# Decoupling the two spins with squares of Cholesky vectors: one C–O σ bond and one O–H σ bond of cyanic acid with its C–O–H angle at 75°

Cyanic acid (CHNO, SMILES OC#N), with its C–O–H angle set to 75°. Bond lengths in Å: O–C 1.28; O–H 0.96. We keep 4 electrons in 4 localized RHF/6-31G* orbitals, and freeze the other 18. Filled in the mean field: 1 = σ(O–C), 2 = σ(O–H). Empty: 3 = σ*(O–H), 4 = σ*(O–C). The exchange integrals (pq|pq) listed below are rounded up, to keep the repulsion positive.

H = Σ h_pq E_pq + ½ Σ (pq|rs) (E_pq E_rs − δ_qr E_ps), where E_pq = a†_p↑ a_q↑ + a†_p↓ a_q↓. It is defined by these rounded integrals, in units of 5 millihartree, with h_pq = h_qp and (pq|rs) = (qp|rs) = (rs|pq). Any others are zero.
h11 = −677, h22 = −560, h33 = −348, h44 = −363, h12 = −50, h13 = −32, h14 = −61, h23 = −49, h24 = −1, h34 = −13
(11|11) = 174, (11|22) = 125, (11|33) = 108, (11|44) = 151, (22|22) = 150, (22|33) = 131, (22|44) = 113, (33|33) = 134, (33|44) = 97, (44|44) = 145
(12|12) = 15, (13|13) = 7, (14|14) = 35, (23|23) = 32, (24|24) = 7, (34|34) = 4
(11|12) = −3, (11|13) = 15, (11|14) = 16, (11|23) = 18, (11|24) = 2, (11|34) = 2, (22|12) = 13, (22|13) = 5, (22|14) = 25, (22|23) = 14, (22|24) = −1, (33|12) = 15, (33|13) = 1, (33|14) = 18, (33|23) = −6, (33|24) = 1, (33|34) = −1, (44|12) = −6, (44|13) = 12, (44|14) = 8, (44|23) = 20, (44|24) = 1, (44|34) = −1
(12|13) = 2, (12|14) = 2, (12|23) = −6, (12|24) = 5, (12|34) = 3, (13|14) = 3, (13|23) = 8, (13|24) = 2, (13|34) = 3, (14|23) = 13, (14|24) = −7, (14|34) = 4, (23|24) = −4, (23|34) = 2, (24|34) = 2

Proved bounds are rounded outwards, and the gaps between them come from the printed numbers. Means, estimates and other approximate numbers below are rounded one at a time, so a list of them can miss its exact total in the last digit, and one that shows as zero may just be small. The bounds and gains that are used to compare choices come from unrounded coefficients, so a proof with rounded ones can differ from them. Choices that are combined are tuned again together, so their gains do not simply add.

The aim is to bound the lowest energy E of 4 electrons from below. Every level has a state with two electrons of each spin. One spin then has 6 states, against 36 for both together. So the plan is to pay for the repulsion between opposite spins with squares, and to solve what is left for each spin exactly.

## A trial state

H is small enough to diagonalize numerically, so we use the ground state and its energy to choose a short trial state, allowing up to seven configurations and 26 determinants in all. For an upper bound, mix these configurations, where |↑↓02⟩ means a†_1↑ a†_2↓ a†_4↑ a†_4↓ acting on the vacuum, and so on:
φ1 = |2200⟩
φ2 = |2020⟩
φ3 = |0202⟩
φ4 = |↑↑↓↓⟩ − 2|↑↓↑↓⟩ + |↑↓↓↑⟩ + |↓↑↑↓⟩ − 2|↓↑↓↑⟩ + |↓↓↑↑⟩
φ5 = |↑↓02⟩ − |↓↑02⟩
φ6 = |2002⟩
φ7 = |↑↓20⟩ − |↓↑20⟩
The determinant |2200⟩ has the energy −2·677 − 2·560 + 174 + 150 + 4·125 − 2·15 = −1680. By the Slater–Condon rules, the lower triangle of ⟨φi|H + 1680|φj⟩ is
φ1: 0
φ2: 32, 356
φ3: 35, 0, 567
φ4: 78, 60, 60, 5832
φ5: 14, 0, −84, 90, 976
φ6: 7, 4, 15, −18, −116, 453
φ7: −16, −62, 0, 48, 8, 0, 920
Take ψ = 100 φ1 − 8 φ2 − 6 φ3 − φ4 − 2 φ5 − 2 φ6 + φ7. Then ⟨ψ|H + 1680|ψ⟩ = −64360 and ⟨ψ|ψ⟩ = 10126, so E ≤ −1680 − 64360/10126 ≤ −1686.35.

## The repulsion between the spins

For one spin, let δn1 be the occupation of orbital 1 less its value in φ1, let T12 = a†_1 a_2 + a†_2 a_1, and so on, and let X_pq be δn_p for p = q and T_pq for p < q. Then
H = −574 + H↑ + H↓ + C, with C = Σ (pq|rs) X_pq↑ X_rs↓.
Here H↑ has all the terms that act only on up electrons, along with the mean field of the down electrons in φ1, and likewise H↓. Eliminate δn4, since the δn add up to zero, and factorize C by Cholesky's method, each time taking the largest remaining diagonal element among the T that excite φ1. With the vectors rounded, and their weights lowered to keep the rest positive,
C = 34.7 L1↑ L1↓ + 27 L2↑ L2↓ + 5.5 L3↑ L3↓ + 3.4 L4↑ L4↓ + C′
L1 = T14 + 0.23 δn1 + 0.49 δn2 + 0.29 δn3 + 0.06 T12 + 0.09 T13 + 0.37 T23 − 0.2 T24 + 0.11 T34
L2 = T23 − 0.18 δn1 − 0.45 δn2 − 1.09 δn3 − 0.25 T12 + 0.25 T13 + 0.01 T14 − 0.05 T24 + 0.02 T34
L3 = T24 + 0.42 δn1 + 0.14 δn2 + 0.1 δn3 + 0.92 T12 + 0.53 T13 − 0.01 T14 − 0.01 T23 + 0.5 T34
L4 = T13 + 0.65 δn1 − 1.69 δn2 − 1.39 δn3 + 0.23 T12 − 0.05 T14 + 0.04 T23 + 0.01 T24 + 0.31 T34
Exact elimination shows that the matrix of C′ is positive too, so C′ is a sum of more such terms.

## The plain squares

The square (L↑ + L↓)² shows that L↑ L↓ ≥ −½ L↑² − ½ L↓². Using this for every term cancels the repulsion within each spin too, and leaves each spin the one-electron operator
F = −593.5 − 194.5 δn1 − 112 δn2 + 41.5 δn3 + 69.5 δn4 − 35.5 T12 + T13 + 5 T14 + 9 T23 − T24 − 7.5 T34
Its lowest eigenvalue, rounded down and checked in exact arithmetic, gives Onsager's bound, E ≥ −574 − 2·594.14 = −1762.28, which is about 75.93 below the upper bound. In φ1, each T_ia from a filled to an empty orbital has ⟨T_ia²⟩ = 1, so these squares have the mean Σ (ia|ia) = 7 + 35 + 32 + 7 = 81.

## Squares that nearly vanish

Let A be the anti-Hermitian partner of L, with a†_i a_a − a†_a a_i in place of each such T_ia, and no other terms. Then L + A annihilates φ1. For any w > 0 and any y,
w |L↑ + y A↑ + L↓/4w|² = ½ L↑ L↓ + w |L↑ + y A↑|² + L↓²/16w,
where |B|² = B†B, and the same square with the spins exchanged pays for the other half. The plain square has w = ¼ and y = 0. With y near 1, a larger w lowers φ1 less, but lowers the state that L excites more. Suppose that L has the weight K, and that the state excited by its first T lies Δ above φ1 in F. If nothing else mattered, the best values would be w = √(Δ² + K²)/4K and y = Δ/√(Δ² + K²), and would raise the bound by K + Δ − √(Δ² + K²).

That estimate takes each vector alone, and ignores all other states and terms. The last column is what each really adds to those above it, with every w and y tuned (computed, not proved).

| vector | K | Δ | estimated w | estimated gain | computed gain |
| --- | --- | --- | --- | --- | --- |
| L1 | 34.7 | 264 | 1.9 | 32.43 | 35.76 |
| L2 | 27 | 153.5 | 1.4 | 24.64 | 24.84 |
| L3 | 5.5 | 181.5 | 8.3 | 5.42 | 6.79 |
| L4 | 3.4 | 236 | 17.4 | 3.38 | 2.80 |

Treat L1, L2, L3 and L4, and keep the plain squares for the rest. Each spin is then left with the matrix F − Σ K (w |L + y A|² + L²/16w − ½ L²). Rounding can spoil the best w and y, so for a proof we tune them three times, with different safety margins, and keep the best rounded set.
Tuning gives (w, y) = (1.02, 0.94) for L1, (w, y) = (0.86, 1.03) for L2, (w, y) = (1.43, 1.1) for L3 and (w, y) = (1.45, 0.97) for L4. With one spin's occupations written in a row, the diagonal elements of its matrix are then about
1100: −558.7, 1010: −538.6, 0110: −419.0, 1001: −470.4, 0101: −445.2, 0011: −472.1
Its lowest eigenvector has a weight of about 0.97 on the mean field, and its lowest eigenvalue is at least −559.04. So E ≥ −574 − 2·559.04 = −1692.08.

The lower bound is at most 5.73 below the upper bound. Evaluating each nonnegative part in ψ shows where that slack lies.

| part | slack |
| --- | --- |
| the squares for L1 | 1.04 |
| the squares for L2 | 1.33 |
| the squares for L3 | 0.63 |
| the squares for L4 | 0.39 |
| the plain squares for the rest of C | 0.97 |
| each spin's matrix, above its lowest eigenvalue | 1.37 |

We also tried measuring each X in the squares from a new centre, found by a numerical search. A proof with the new centres raises the bound by only about 0.70, so keep the simpler one.

## Result

So −1692.08 ≤ E ≤ −1686.35 is proved for this Hamiltonian. The window is 5.73 wide (about 29 millihartree), against the 6.35 by which the upper bound lies below the mean-field determinant. Diagonalizing in floating point gives E ≈ −1686.66, which isn't part of the proof.

# The same method for one C–O σ bond and one O–H σ bond of cyanic acid with its C–O–H angle at 95°

Cyanic acid (CHNO, SMILES OC#N), with its C–O–H angle set to 95°. Bond lengths in Å: O–C 1.28; O–H 0.97. We keep 4 electrons in 4 localized RHF/6-31G* orbitals, and freeze the other 18. Filled in the mean field: 1 = σ(O–C), 2 = σ(O–H). Empty: 3 = σ*(O–H), 4 = σ*(O–C). The exchange integrals (pq|pq) listed below are rounded up, to keep the repulsion positive.

H = Σ h_pq E_pq + ½ Σ (pq|rs) (E_pq E_rs − δ_qr E_ps), where E_pq = a†_p↑ a_q↑ + a†_p↓ a_q↓. It is defined by these rounded integrals, in millihartree, with h_pq = h_qp and (pq|rs) = (qp|rs) = (rs|pq). Any others are zero.
h11 = −3245, h22 = −2949, h33 = −1727, h44 = −1771, h12 = −310, h13 = −87, h14 = −324, h23 = −319, h24 = −52, h34 = −37
(11|11) = 879, (11|22) = 583, (11|33) = 493, (11|44) = 765, (22|22) = 824, (22|33) = 693, (22|44) = 545, (33|33) = 670, (33|44) = 466, (44|44) = 729
(12|12) = 39, (13|13) = 20, (14|14) = 182, (23|23) = 175, (24|24) = 26, (34|34) = 17
(11|12) = 13, (11|13) = 30, (11|14) = 81, (11|23) = 131, (11|24) = 25, (11|34) = −6, (22|12) = 55, (22|13) = 27, (22|14) = 132, (22|23) = 80, (22|24) = 12, (22|34) = −7, (33|12) = 38, (33|13) = 16, (33|14) = 102, (33|23) = −6, (33|24) = 6, (33|34) = −10, (44|12) = 2, (44|13) = 20, (44|14) = 47, (44|23) = 125, (44|24) = 16, (44|34) = −14
(12|13) = 23, (12|14) = 11, (12|23) = −2, (12|24) = 21, (12|34) = 17, (13|14) = 3, (13|23) = 7, (13|24) = 17, (13|34) = 14, (14|23) = 69, (14|24) = −14, (14|34) = 1, (23|24) = −6, (23|34) = −2, (24|34) = 17

The aim is to bound the lowest energy E of 4 electrons from below. Every level has a state with two electrons of each spin. One spin then has 6 states, against 36 for both together.

## A trial state

H is small enough to diagonalize numerically, so we use the ground state and its energy to choose a short trial state, allowing up to seven configurations and 26 determinants in all. For an upper bound, mix these configurations, where |↑↓02⟩ means a†_1↑ a†_2↓ a†_4↑ a†_4↓ acting on the vacuum, and so on:
φ1 = |2200⟩
φ2 = |2020⟩
φ3 = |0202⟩
φ4 = |↑↑↓↓⟩ − 2|↑↓↑↓⟩ + |↑↓↓↑⟩ + |↓↑↑↓⟩ − 2|↓↑↓↑⟩ + |↓↓↑↑⟩
φ5 = |↑↓02⟩ − |↓↑02⟩
φ6 = |2002⟩
φ7 = |0022⟩
The determinant |2200⟩ has the energy −2·3245 − 2·2949 + 879 + 824 + 4·583 − 2·39 = −8431. By the Slater–Condon rules, the lower triangle of ⟨φi|H + 8431|φj⟩ is
φ1: 0
φ2: 175, 1968
φ3: 182, 0, 2672
φ4: 414, 312, 312, 29334
φ5: 28, 0, −474, 402, 4916
φ6: 26, 17, 39, −102, −558, 2703
φ7: 0, 182, 175, 414, 14, 20, 4664
Take ψ = 500 φ1 − 43 φ2 − 34 φ3 − 6 φ4 − 6 φ5 − 6 φ6 + 4 φ7. Then ⟨ψ|H + 8431|ψ⟩ = −8419112 and ⟨ψ|ψ⟩ = 253561, so E ≤ −8431 − 8419112/253561 ≤ −8464.2.

## The repulsion between the spins

For one spin, let δn1 be the occupation of orbital 1 less its value in φ1, let T12 = a†_1 a_2 + a†_2 a_1, and so on, and let X_pq be δn_p for p = q and T_pq for p < q. Then
H = −2869 + H↑ + H↓ + C, with C = Σ (pq|rs) X_pq↑ X_rs↓.
Eliminate δn4, since the δn add up to zero, and factorize C by Cholesky's method, each time taking the largest remaining diagonal element among the T that excite φ1. With the vectors rounded, and their weights lowered to keep the rest positive,
C = 180 L1↑ L1↓ + 147 L2↑ L2↓ + 24 L3↑ L3↓ + 7 L4↑ L4↓ + C′
L1 = T14 + 0.19 δn1 + 0.47 δn2 + 0.3 δn3 + 0.06 T12 + 0.02 T13 + 0.38 T23 − 0.08 T24 + 0.01 T34
L2 = T23 − 0.05 δn1 − 0.52 δn2 − 1.02 δn3 − 0.04 T12 + 0.04 T13 − 0.02 T34
L3 = T24 + 0.47 δn1 + 0.11 δn2 − 0.23 δn3 + 0.88 T12 + 0.7 T13 + 0.02 T14 − 0.02 T23 + 0.69 T34
L4 = T13 + 0.22 δn1 + 0.82 δn2 + 0.6 δn3 + 1.04 T12 − 0.12 T14 + 0.01 T23 + 0.06 T24 + 0.31 T34
Exact elimination shows that the matrix of C′ is positive too, so C′ is a sum of more such terms.

## The plain squares

The square (L↑ + L↓)² shows that L↑ L↓ ≥ −½ L↑² − ½ L↓². Using this for every term cancels the repulsion within each spin too, and leaves each spin the one-electron operator
F = −2982.5 − 881 δn1 − 667 δn2 + 204 δn3 + 372 δn4 − 204.5 T12 + 4.5 T13 + 20.5 T14 + 46 T23 + 3.5 T24 − 49.5 T34
Its lowest eigenvalue, rounded down and checked in exact arithmetic, gives Onsager's bound, E ≥ −2869 − 2·2985.3 = −8839.6, which is about 375.4 below the upper bound. In φ1, each T_ia from a filled to an empty orbital has ⟨T_ia²⟩ = 1, so these squares have the mean Σ (ia|ia) = 20 + 182 + 175 + 26 = 403.

## Squares that nearly vanish

The last column is what each really adds to those above it, with every w and y tuned (computed, not proved).

| vector | K | Δ | estimated w | estimated gain | computed gain |
| --- | --- | --- | --- | --- | --- |
| L1 | 180 | 1253 | 1.8 | 167.1 | 180.1 |
| L2 | 147 | 871 | 1.5 | 134.7 | 126.8 |
| L3 | 24 | 1039 | 10.8 | 23.7 | 33.4 |
| L4 | 7 | 1085 | 38.8 | 7.0 | 8.2 |

Treat L1, L2, L3 and L4, and keep the plain squares for the rest.
Tuning gives (w, y) = (1.06, 0.94) for L1, (w, y) = (0.87, 1.03) for L2, (w, y) = (1.94, 1.07) for L3 and (w, y) = (2.2, 1.14) for L4. With one spin's occupations written in a row, the diagonal elements of its matrix are then about
1100: −2810, 1010: −2672, 0110: −2187, 1001: −2237, 0101: −2367, 0011: −2461
Its lowest eigenvector has a weight of about 0.97 on the mean field, and its lowest eigenvalue is at least −2811.1. So E ≥ −2869 − 2·2811.1 = −8491.2.

The lower bound is at most 27.0 below the upper bound.

| part | slack |
| --- | --- |
| the squares for L1 | 3.7 |
| the squares for L2 | 5.8 |
| the squares for L3 | 2.5 |
| the squares for L4 | 1.3 |
| the plain squares for the rest of C | 6.9 |
| each spin's matrix, above its lowest eigenvalue | 6.8 |

We also tried measuring each X in the squares from a new centre, found by a numerical search. A proof with the new centres raises the bound by only about 3.8, so keep the simpler one.

## Result

So −8491.2 ≤ E ≤ −8464.2 is proved for this Hamiltonian. The window is 27.0 millihartree wide, against the 33.2 by which the upper bound lies below the mean-field determinant. Diagonalizing in floating point gives E ≈ −8464.7, which isn't part of the proof.

# The same method for one C–O σ bond and one O–H σ bond of cyanic acid with its C–O–H angle at 135°

Cyanic acid (CHNO, SMILES OC#N), with its C–O–H angle set to 135°. Bond lengths in Å: O–C 1.28; O–H 0.96. We keep 4 electrons in 4 localized RHF/6-31G* orbitals, and freeze the other 18. Filled in the mean field: 1 = σ(O–C), 2 = σ(O–H). Empty: 3 = σ*(O–H), 4 = σ*(O–C). The exchange integrals (pq|pq) listed below are rounded up, to keep the repulsion positive.

H = Σ h_pq E_pq + ½ Σ (pq|rs) (E_pq E_rs − δ_qr E_ps), where E_pq = a†_p↑ a_q↑ + a†_p↓ a_q↓. It is defined by these rounded integrals, in units of 5 millihartree, with h_pq = h_qp and (pq|rs) = (qp|rs) = (rs|pq). Any others are zero.
h11 = −634, h22 = −607, h33 = −331, h44 = −340, h12 = −57, h13 = 1, h14 = −72, h23 = −75, h24 = −7, h34 = −10
(11|11) = 175, (11|22) = 110, (11|33) = 91, (11|44) = 154, (22|22) = 172, (22|33) = 141, (22|44) = 104, (33|33) = 136, (33|44) = 87, (44|44) = 148
(12|12) = 6, (13|13) = 5, (14|14) = 37, (23|23) = 35, (24|24) = 6, (34|34) = 4
(11|12) = 6, (11|13) = −7, (11|14) = 18, (11|23) = 28, (11|24) = 7, (11|34) = −6, (22|12) = 5, (22|13) = 5, (22|14) = 28, (22|23) = 22, (22|24) = −3, (22|34) = −6, (33|12) = 1, (33|13) = 5, (33|14) = 22, (33|23) = 2, (33|24) = −4, (33|34) = −5, (44|12) = 3, (44|13) = −6, (44|14) = 10, (44|23) = 26, (44|24) = 5, (44|34) = −6
(12|13) = 3, (12|14) = 4, (12|23) = 4, (12|24) = 4, (12|34) = 2, (13|14) = −1, (13|23) = −4, (13|24) = 2, (13|34) = 3, (14|23) = 13, (14|24) = −2, (14|34) = −4, (23|34) = −4, (24|34) = 3

The aim is to bound the lowest energy E of 4 electrons from below. Every level has a state with two electrons of each spin. One spin then has 6 states, against 36 for both together.

## A trial state

H is small enough to diagonalize numerically, so we use the ground state and its energy to choose a short trial state, allowing up to seven configurations and 26 determinants in all. For an upper bound, mix these configurations, where |↑↓20⟩ means a†_1↑ a†_2↓ a†_3↑ a†_3↓ acting on the vacuum, and so on:
φ1 = |2200⟩
φ2 = |2020⟩
φ3 = |0202⟩
φ4 = |↑↑↓↓⟩ − |↑↓↑↓⟩ − |↓↑↓↑⟩ + |↓↓↑↑⟩
φ5 = |↑↓20⟩ − |↓↑20⟩
φ6 = |↑↓02⟩ − |↓↑02⟩
φ7 = |2002⟩
The determinant |2200⟩ has the energy −2·634 − 2·607 + 175 + 172 + 4·110 − 2·6 = −1707. By the Slater–Condon rules, the lower triangle of ⟨φi|H + 1707|φj⟩ is
φ1: 0
φ2: 35, 442
φ3: 37, 0, 537
φ4: 48, 48, 48, 2174
φ5: 8, −90, 0, 56, 960
φ6: 4, 0, −88, 52, 8, 1046
φ7: 6, 4, 6, −8, 0, −86, 624
Take ψ = 100 φ1 − 8 φ2 − 7 φ3 − 2 φ4 − φ5 − φ6 − φ7. Then ⟨ψ|H + 1707|ψ⟩ = −64073 and ⟨ψ|ψ⟩ = 10134, so E ≤ −1707 − 64073/10134 ≤ −1713.32.

## The repulsion between the spins

For one spin, let δn1 be the occupation of orbital 1 less its value in φ1, let T12 = a†_1 a_2 + a†_2 a_1, and so on, and let X_pq be δn_p for p = q and T_pq for p < q. Then
H = −567 + H↑ + H↓ + C, with C = Σ (pq|rs) X_pq↑ X_rs↓.
Eliminate δn4, since the δn add up to zero, and factorize C by Cholesky's method, each time taking the largest remaining diagonal element among the T that excite φ1. With the vectors rounded, and their weights lowered to keep the rest positive,
C = 36.7 L1↑ L1↓ + 30.2 L2↑ L2↓ + 5.8 L3↑ L3↓ + 3.8 L4↑ L4↓ + C′
L1 = T14 + 0.22 δn1 + 0.49 δn2 + 0.32 δn3 + 0.11 T12 − 0.03 T13 + 0.35 T23 − 0.05 T24 − 0.11 T34
L2 = T23 − 0.03 δn1 − 0.34 δn2 − 0.92 δn3 + 0.08 T12 − 0.12 T13 + 0.01 T14 + 0.02 T24 − 0.08 T34
L3 = T24 + 0.41 δn1 − 1.17 δn2 − 1.33 δn3 + 0.7 T12 + 0.34 T13 − 0.03 T14 + 0.01 T23 + 0.48 T34
L4 = T13 − 0.43 δn1 + 3.27 δn2 + 2.76 δn3 + 0.53 T12 + 0.05 T14 + 0.01 T24 + 0.43 T34
Exact elimination shows that the matrix of C′ is positive too, so C′ is a sum of more such terms.

## The plain squares

The square (L↑ + L↓)² shows that L↑ L↓ ≥ −½ L↑² − ½ L↓². Using this for every term cancels the repulsion within each spin too, and leaves each spin the one-electron operator
F = −611.5 − 175.5 δn1 − 152.5 δn2 + 43 δn3 + 78.5 δn4 − 37.5 T12 − 2 T13 + 2.5 T14 + 10 T23 − 28 T34
Its lowest eigenvalue, rounded down and checked in exact arithmetic, gives Onsager's bound, E ≥ −567 − 2·612.11 = −1791.22, which is about 77.90 below the upper bound. In φ1, each T_ia from a filled to an empty orbital has ⟨T_ia²⟩ = 1, so these squares have the mean Σ (ia|ia) = 5 + 37 + 35 + 6 = 83.

## Squares that nearly vanish

The last column is what each really adds to those above it, with every w and y tuned (computed, not proved).

| vector | K | Δ | estimated w | estimated gain | computed gain |
| --- | --- | --- | --- | --- | --- |
| L1 | 36.7 | 254 | 1.7 | 34.06 | 36.37 |
| L2 | 30.2 | 195.5 | 1.6 | 27.88 | 26.54 |
| L3 | 5.8 | 231 | 10.0 | 5.73 | 5.76 |
| L4 | 3.8 | 218.5 | 14.4 | 3.77 | 4.27 |

Treat L1, L2, L3 and L4, and keep the plain squares for the rest.
Tuning gives (w, y) = (1.26, 0.92) for L1, (w, y) = (0.94, 1) for L2, (w, y) = (1.58, 1.03) for L3 and (w, y) = (1.14, 1.05) for L4. With one spin's occupations written in a row, the diagonal elements of its matrix are then about
1100: −575.3, 1010: −532.8, 0110: −478.2, 1001: −466.7, 0101: −506.3, 0011: −504.3
Its lowest eigenvector has a weight of about 0.99 on the mean field, and its lowest eigenvalue is at least −575.66. So E ≥ −567 − 2·575.66 = −1718.32.

The lower bound is at most 5.00 below the upper bound.

| part | slack |
| --- | --- |
| the squares for L1 | 0.71 |
| the squares for L2 | 1.10 |
| the squares for L3 | 0.55 |
| the squares for L4 | 0.54 |
| the plain squares for the rest of C | 1.04 |
| each spin's matrix, above its lowest eigenvalue | 1.06 |

We also tried measuring each X in the squares from a new centre, found by a numerical search. A proof with the new centres raises the bound by only about 0.20, so keep the simpler one.

## Result

So −1718.32 ≤ E ≤ −1713.32 is proved for this Hamiltonian. The window is 5.00 wide (about 25 millihartree), against the 6.32 by which the upper bound lies below the mean-field determinant. Diagonalizing in floating point gives E ≈ −1713.53, which isn't part of the proof.